Free energy of a spin-1/2 Heisenberg cluster of seven sites

Quantum spins a, b, c, d, e, f, g of size 1/2 have H = ΣJ S·S′ = a·d + a·e + b·c + b·d + b·e + c·f + c·g + d·g + e·f + f·g. With ħ and Boltzmann's constant 1, bound F = −T ln Z at T = 1.

Bounds are rounded outwards (lower ones down, upper ones up), and the gaps between them come from the printed numbers.

There are 2⁷ = 128 states. With X = S(S + 1) = 3/4, the means mₙ of Hⁿ over them are m₁ = 0, m₂ = ΣJ²XX′/3 = (10×(3/4)²)/3 = 15/8 and, with one triangle, cfg, m₃ = (2/3)ΣΠ(JX) − ΣJ³XX′/6 = (2/3)(27/64) − (45/8)/6 = −21/32. Exact integer traces give the next ones as 291/32, −135/16, 16515/256, −105147/1024.

Adding angular momenta, d·(a + g) ≥ −1, e·(a + f) ≥ −1, b·(c + d + e) ≥ −5/4 and (c·f + c·g + f·g) ≥ −3/4, so H ≥ −4. Parallel spins give the ceiling 5/2.

Z/128 is the mean over the spectrum of φ(x) = exp(−x), whose derivatives alternate in sign. A Gauss, Radau or Lobatto rule replaces the spectrum by a few weighted nodes with the same first K moments. It fixes none, one or both of those two ends as nodes, and the others are the roots of an orthogonal polynomial. By Hermite's remainder it overestimates Z if it has a node at −4, and otherwise underestimates it.
K = 2: Radau gives (15/143) φ(−4) + (128/143) φ(15/32) ≈ 5.727 + 0.560, so F ≥ −6.691.
   Radau gives (10/13) φ(−3/4) + (3/13) φ(5/2) ≈ 1.6285 + 0.0189, so F ≤ −5.351.
K = 3: Lobatto gives 0.04991 φ(−4) + 0.7867 φ(−69/260) + 0.1634 φ(5/2) ≈ 2.725 + 1.026 + 0.013, so F ≥ −6.178.
   Gauss, from the roots of 40x² + 14x − 75, gives 0.4366 φ((−7 − √3049)/40) + 0.5634 φ((−7 + √3049)/40) ≈ 2.068 + 0.169, so F ≤ −5.657.
K = 4: Radau, from the roots of 8144x² − 4452x − 11847, gives 0.025120 φ(−4) + 0.55455 φ(−0.9634) + 0.42033 φ(1.510) ≈ 1.372 + 1.453 + 0.093, so F ≥ −5.923.
   Radau, from the roots of 480x² + 820x − 411, gives 0.24853 φ(−2.1135) + 0.64606 φ(0.40514) + (489/4639) φ(5/2) ≈ 2.0571 + 0.4308 + 0.0087, so F ≤ −5.766.
K = 5: Lobatto, from the roots of 111692x² + 99194x − 119949, gives 0.013442 φ(−4) + 0.34575 φ(−1.571) + 0.55317 φ(0.6834) + 0.087637 φ(5/2) ≈ 0.734 + 1.664 + 0.279 + 0.007, so F ≥ −5.840.
   Gauss, from the roots of x³ + 0.75241x² − 4.5867x − 0.75452, gives 0.15512 φ(−2.4795) + 0.5908 φ(−0.1612) + 0.2541 φ(1.888) ≈ 1.8514 + 0.6941 + 0.0385, so F ≤ −5.801.
K = 6: Radau, from the roots of x³ − 0.4208x² − 3.945x + 0.9522, gives 0.009132 φ(−4) + 0.2491 φ(−1.908) + 0.5610 φ(0.2387) + 0.1808 φ(2.090) ≈ 0.499 + 1.679 + 0.442 + 0.022, so F ≥ −5.824.
   Radau, from the roots of x³ + 2.80469x² − 1.08069x − 2.51178, gives 0.080551 φ(−2.8768) + 0.4147 φ(−0.8990) + 0.4299 φ(0.9712) + 0.07483 φ(5/2) ≈ 1.430 + 1.019 + 0.163 + 0.006, so F ≤ −5.814.

Twenty traces took <0.01 s. Gaps are relative to −T ln 128 − F, which is 0.965 at the last row's midpoint.
K | F ≥ | F ≤ | gap
6 | −5.8236 | −5.8145 | 0.94%
7 | −5.8182 | −5.8165 | 0.18%
8 | −5.81746 | −5.81717 | 0.030%
9 | −5.817258 | −5.817224 | 0.0035%
10 | −5.8172408 | −5.8172358 | 0.00052%
11 | −5.81723713 | −5.81723667 | 4.8×10⁻⁵%
For the lower bound at K = 6, the bond-by-bond floor −15/2 gives −5.8625, and the floor −3.45 from a certified diagonalization gives −5.8199.

The susceptibility has χT = tr M²e^(−H/T)/Z, with M = ΣSᶻ. The same rules bound that trace, on the spectrum weighted by M², and it is divided by the opposite bound on Z. The mean of M² over all states is ΣX/3 = 7/4, that of M²H is (2/9)ΣJXX′ = 5/4, and higher powers of H give 123/32, 691/128, 2301/128, 7465/256. With K = 12:
T | F ≥ | F ≤ | χT ≥ | χT ≤
4 | −19.649 | −19.648 | 1.456 | 1.457
2 | −10.191 | −10.190 | 1.202 | 1.203
1 | −5.818 | −5.817 | 0.820 | 0.821
1/2 | −4.139 | −4.138 | 0.435 | 0.436
1/4 | −3.671 | −3.663 | 0.25 | 0.29